Three Coulomb attractions of strengths 3, 2 and 2 between masses 1, 3 and 12

In the 3D continuum (ħ = 1), three particles with masses 1, 3 and 12 have
H = p₁²/2 + p₂²/6 + p₃²/24 − 3/r₁₂ − 2/r₁₃ − 2/r₂₃.
E is the bottom of the spectrum at zero total momentum.

Final and intermediate bounds are rounded outwards (lower ones down, upper ones up), with their coefficients rounded in the safe direction and the minima after the result to the nearest. Gaps come from the printed bounds.

1. Pairs. If the momentum k is conjugate to a separation r, then ak² − g/r is a hydrogen atom, so at least −g²/(4a). A sum of such terms is at least the sum of their minima. If each particle splits its kinetic energy equally among its pairs, they get a = 1/3, 13/48, 5/48, and E ≥ −(9/(1/3) + 4/(13/48) + 4/(5/48))/4 = −5211/260 ≥ −20.05.

2. Pairs at zero total momentum. Each of these momenta is conjugate to its pair's separation, and is squared using p₁ + p₂ + p₃ = 0:
k₁₂ = 3p₁/4 − p₂/4, k₁₂² = 3p₁²/4 + p₂²/4 − 3p₃²/16
k₁₃ = 5p₁/6 − p₃/6, k₁₃² = 5p₁²/6 − 5p₂²/36 + p₃²/6
k₂₃ = 0.6p₂ − 0.4p₃, k₂₃² = −0.24p₁² + 0.6p₂² + 0.4p₃²
The kinetic energy is at least 0.405k₁₂² + 0.285k₁₃² + 0.175k₂₃², term by term:
p₁²: (3/4)·0.405 + (5/6)·0.285 − 0.24·0.175 ≤ 1/2
p₂²: (1/4)·0.405 − (5/36)·0.285 + 0.6·0.175 = 1/6
p₃²: −(3/16)·0.405 + (1/6)·0.285 + 0.4·0.175 ≤ 1/24
So E ≥ −(9/0.405 + 4/0.285 + 4/0.175)/4 ≥ −14.78.

3. Local energy. The positive ψ = exp(−9r₁₂/4 − 24r₁₃/13 − 4.8r₂₃) cancels every 1/r, and by Barta's inequality E is at least the least value of
Hψ/ψ = −27/8 − 24/13 − 4.8 − (54/13)·cos θ₁ − 3.6·cos θ₂ − (48/65)·cos θ₃,
where θᵢ is the triangle's angle at i. With unit vectors eᵢ along the opposite sides, taken round the triangle, Σ wᵢ cos θᵢ = w₁w₂w₃(Σ 1/wᵢ² − |Σ eᵢ/wᵢ|²)/2. Here that vector's length is at least 65/48 − 13/54 − 5/18 ≥ 0, so the cosine terms are largest on a line with particle 3 in the middle, where they give 54/13 + 3.6 − 48/65 = 456/65. So E ≥ −17.04.

4. A trial state. Any state's mean energy bounds E from above. Put r₁₂ = x + y, r₁₃ = x + z, r₂₃ = y + z, with volume r₁₂r₁₃r₂₃ dx dy dz. For the weight exp(−αx − βy − γz), let Π = αβγ. In units of 1/Π³, the overlap (the integral of 1) is 2(α + β + γ)(αβ + αγ + βγ) − 4Π, and the integral of 1/r₁₂ is 2α²β² + (α + β + γ)Π. By parts, ψ = e^(−F) has ⟨p²⟩ = ⟨∇²F⟩/2. Take ψ = exp(−3r₁₂/2 − 2r₁₃ − 9r₂₃/2).
ψ² has (α, β, γ) = (7, 12, 13), Π = 1092 and overlap 2·32·331 − 4·1092 = 16816. 1/r₁₂ gives 2·84² + 34944 = 49056, 1/r₁₃ gives 2·91² + 34944 = 51506 and 1/r₂₃ gives 2·156² + 34944 = 83616.
Then p₁² gives (3/2)·49056 + 2·51506 = 176596, p₂² gives (3/2)·49056 + (9/2)·83616 = 449856 and p₃² gives 2·51506 + (9/2)·83616 = 479284. The kinetic energy is (1/2)·176596 + (1/6)·449856 + (1/24)·479284 = 1099465/6 and the net attraction is 3·49056 + 2·51506 + 2·83616 = 417412.
Multiplying the exponents by λ gives ⟨H⟩ ≤ 10.898λ² − 24.822λ. At λ ≈ 1.139, E ≤ −24.822²/(4·10.898) ≤ −14.13.

Result: −14.78 ≤ E ≤ −14.13. Relative to the trial state's total binding, 14.13, the gaps are 41.9% (equal shares), 4.6% (tuned shares) and 20.6% (local energy). A large basis gives −14.18 (uncertified), 0.6 above the lower bound and 0.05 below the upper.

In the trial state at λ = 1.139, ⟨p₁²⟩ ≈ 13.624, ⟨p₂²⟩ ≈ 34.705 and ⟨p₃²⟩ ≈ 36.976. The pair terms of step 2 then average:
12: 0.405·11.961 − 3·3.3227 ≈ −5.12, against the minimum −5.56
13: 0.285·12.696 − 2·3.4887 ≈ −3.36, against the minimum −3.51
23: 0.175·32.344 − 2·5.6636 ≈ −5.67, against the minimum −5.71

Second case. Three particles with masses 1, 3 and 12 have
H = p₁²/2 + p₂²/6 + p₃²/24 − 3/r₁₂ − 6/r₁₃ − 2/r₂₃.

1. Pairs. If each particle splits its kinetic energy equally among its pairs, they get a = 1/3, 13/48, 5/48, and E ≥ −(9/(1/3) + 36/(13/48) + 4/(5/48))/4 = −12891/260 ≥ −49.59.

2. Pairs at zero total momentum.
k₁₂ = 0.55p₁ − 0.45p₂, k₁₂² = 0.55p₁² + 0.45p₂² − 0.2475p₃²
k₁₃ = 5p₁/6 − p₃/6, k₁₃² = 5p₁²/6 − 5p₂²/36 + p₃²/6
k₂₃ = 0.8p₂ − p₃/5, k₂₃² = −0.16p₁² + 0.8p₂² + p₃²/5
The kinetic energy is at least 0.256k₁₂² + 0.458k₁₃² + 0.143k₂₃², term by term:
p₁²: 0.55·0.256 + (5/6)·0.458 − 0.16·0.143 ≤ 1/2
p₂²: 0.45·0.256 − (5/36)·0.458 + 0.8·0.143 ≤ 1/6
p₃²: −0.2475·0.256 + (1/6)·0.458 + 0.2·0.143 ≤ 1/24
So E ≥ −(9/0.256 + 36/0.458 + 4/0.143)/4 ≥ −35.44.

3. Local energy. The positive ψ = exp(−9r₁₂/4 − 72r₁₃/13 − 4.8r₂₃) cancels every 1/r, and by Barta's inequality E is at least the least value of
Hψ/ψ = −27/8 − 216/13 − 4.8 − (162/13)·cos θ₁ − 3.6·cos θ₂ − (144/65)·cos θ₃,
where θᵢ is the triangle's angle at i. With unit vectors eᵢ along the opposite sides, taken round the triangle, Σ wᵢ cos θᵢ = w₁w₂w₃(Σ 1/wᵢ² − |Σ eᵢ/wᵢ|²)/2. Here that vector's length is at least 65/144 − 13/162 − 5/18 ≥ 0, so the cosine terms are largest on a line with particle 3 in the middle, where they give 162/13 + 3.6 − 144/65 = 180/13. So E ≥ −38.64.

4. A trial state. Take ψ = exp(−r₁₂ − 3r₁₃ − 7r₂₃/2).
ψ² has (α, β, γ) = (8, 9, 13), Π = 936 and overlap 2·30·293 − 4·936 = 13836. 1/r₁₂ gives 2·72² + 28080 = 38448, 1/r₁₃ gives 2·104² + 28080 = 49712 and 1/r₂₃ gives 2·117² + 28080 = 55458.
Then p₁² gives 38448 + 3·49712 = 187584, p₂² gives 38448 + (7/2)·55458 = 232551 and p₃² gives 3·49712 + (7/2)·55458 = 343239. The kinetic energy is (1/2)·187584 + (1/6)·232551 + (1/24)·343239 = 1174817/8 and the net attraction is 3·38448 + 6·49712 + 2·55458 = 524532.
Multiplying the exponents by λ gives ⟨H⟩ ≤ 10.614λ² − 37.910λ. At λ ≈ 1.786, E ≤ −37.910²/(4·10.614) ≤ −33.85.

Result: −35.44 ≤ E ≤ −33.85. Relative to the trial state's total binding, 33.85, the gaps are 46.5% (equal shares), 4.7% (tuned shares) and 14.2% (local energy). A large basis gives −33.96 (uncertified).

In the trial state at λ = 1.786, ⟨p₁²⟩ ≈ 43.246, ⟨p₂²⟩ ≈ 53.613 and ⟨p₃²⟩ ≈ 79.131. The pair terms of step 2 then average:
12: 0.256·28.326 − 3·4.9630 ≈ −7.64, against the minimum −8.79
13: 0.458·41.781 − 6·6.4170 ≈ −19.37, against the minimum −19.65
23: 0.143·51.797 − 2·7.1587 ≈ −6.91, against the minimum −6.99

Third case. Three particles with masses 1, 3 and 12 have
H = p₁²/2 + p₂²/6 + p₃²/24 − 3/r₁₂ − 6/r₁₃ − 4/r₂₃.

1. Pairs. If each particle splits its kinetic energy equally among its pairs, they get a = 1/3, 13/48, 5/48, and E ≥ −(9/(1/3) + 36/(13/48) + 16/(5/48))/4 = −20379/260 ≥ −78.39.

2. Pairs at zero total momentum.
k₁₂ = 0.7p₁ − 0.3p₂, k₁₂² = 0.7p₁² + 0.3p₂² − 0.21p₃²
k₁₃ = 0.9p₁ − p₃/10, k₁₃² = 0.9p₁² − 0.09p₂² + p₃²/10
k₂₃ = 3p₂/4 − p₃/4, k₂₃² = −3p₁²/16 + 3p₂²/4 + p₃²/4
The kinetic energy is at least 0.221k₁₂² + 0.42k₁₃² + 0.184k₂₃², term by term:
p₁²: 0.7·0.221 + 0.9·0.42 − (3/16)·0.184 ≤ 1/2
p₂²: 0.3·0.221 − 0.09·0.42 + (3/4)·0.184 ≤ 1/6
p₃²: −0.21·0.221 + 0.1·0.42 + (1/4)·0.184 ≤ 1/24
So E ≥ −(9/0.221 + 36/0.42 + 16/0.184)/4 ≥ −53.35.

3. Local energy. The positive ψ = exp(−9r₁₂/4 − 72r₁₃/13 − 9.6r₂₃) cancels every 1/r, and by Barta's inequality E is at least the least value of
Hψ/ψ = −27/8 − 216/13 − 19.2 − (162/13)·cos θ₁ − 7.2·cos θ₂ − (288/65)·cos θ₃,
where θᵢ is the triangle's angle at i. With unit vectors eᵢ along the opposite sides, taken round the triangle, Σ wᵢ cos θᵢ = w₁w₂w₃(Σ 1/wᵢ² − |Σ eᵢ/wᵢ|²)/2. Here that vector's length is at least 65/288 − 13/162 − 5/36 ≥ 0, so the cosine terms are largest on a line with particle 3 in the middle, where they give 162/13 + 7.2 − 288/65 = 198/13. So E ≥ −54.43.

4. A trial state. Take ψ = exp(−r₁₂/2 − 3r₁₃/2 − 5r₂₃/2).
ψ² has (α, β, γ) = (4, 6, 8), Π = 192 and overlap 2·18·104 − 4·192 = 2976. 1/r₁₂ gives 2·24² + 3456 = 4608, 1/r₁₃ gives 2·32² + 3456 = 5504 and 1/r₂₃ gives 2·48² + 3456 = 8064.
Then p₁² gives (1/2)·4608 + (3/2)·5504 = 10560, p₂² gives (1/2)·4608 + (5/2)·8064 = 22464 and p₃² gives (3/2)·5504 + (5/2)·8064 = 28416. The kinetic energy is (1/2)·10560 + (1/6)·22464 + (1/24)·28416 = 10208 and the net attraction is 3·4608 + 6·5504 + 4·8064 = 79104.
Multiplying the exponents by λ gives ⟨H⟩ ≤ 3.4302λ² − 26.580λ. At λ ≈ 3.874, E ≤ −26.580²/(4·3.4302) ≤ −51.49.

Result: −53.35 ≤ E ≤ −51.49. Relative to the trial state's total binding, 51.49, the gaps are 52.2% (equal shares), 3.6% (tuned shares) and 5.7% (local energy). A large basis gives −51.57 (uncertified).

In the trial state at λ = 3.874, ⟨p₁²⟩ ≈ 53.254, ⟨p₂²⟩ ≈ 113.29 and ⟨p₃²⟩ ≈ 143.30. The pair terms of step 2 then average:
12: 0.221·41.172 − 3·5.9985 ≈ −8.90, against the minimum −10.18
13: 0.42·52.063 − 6·7.1648 ≈ −21.12, against the minimum −21.43
23: 0.184·110.81 − 4·10.497 ≈ −21.60, against the minimum −21.74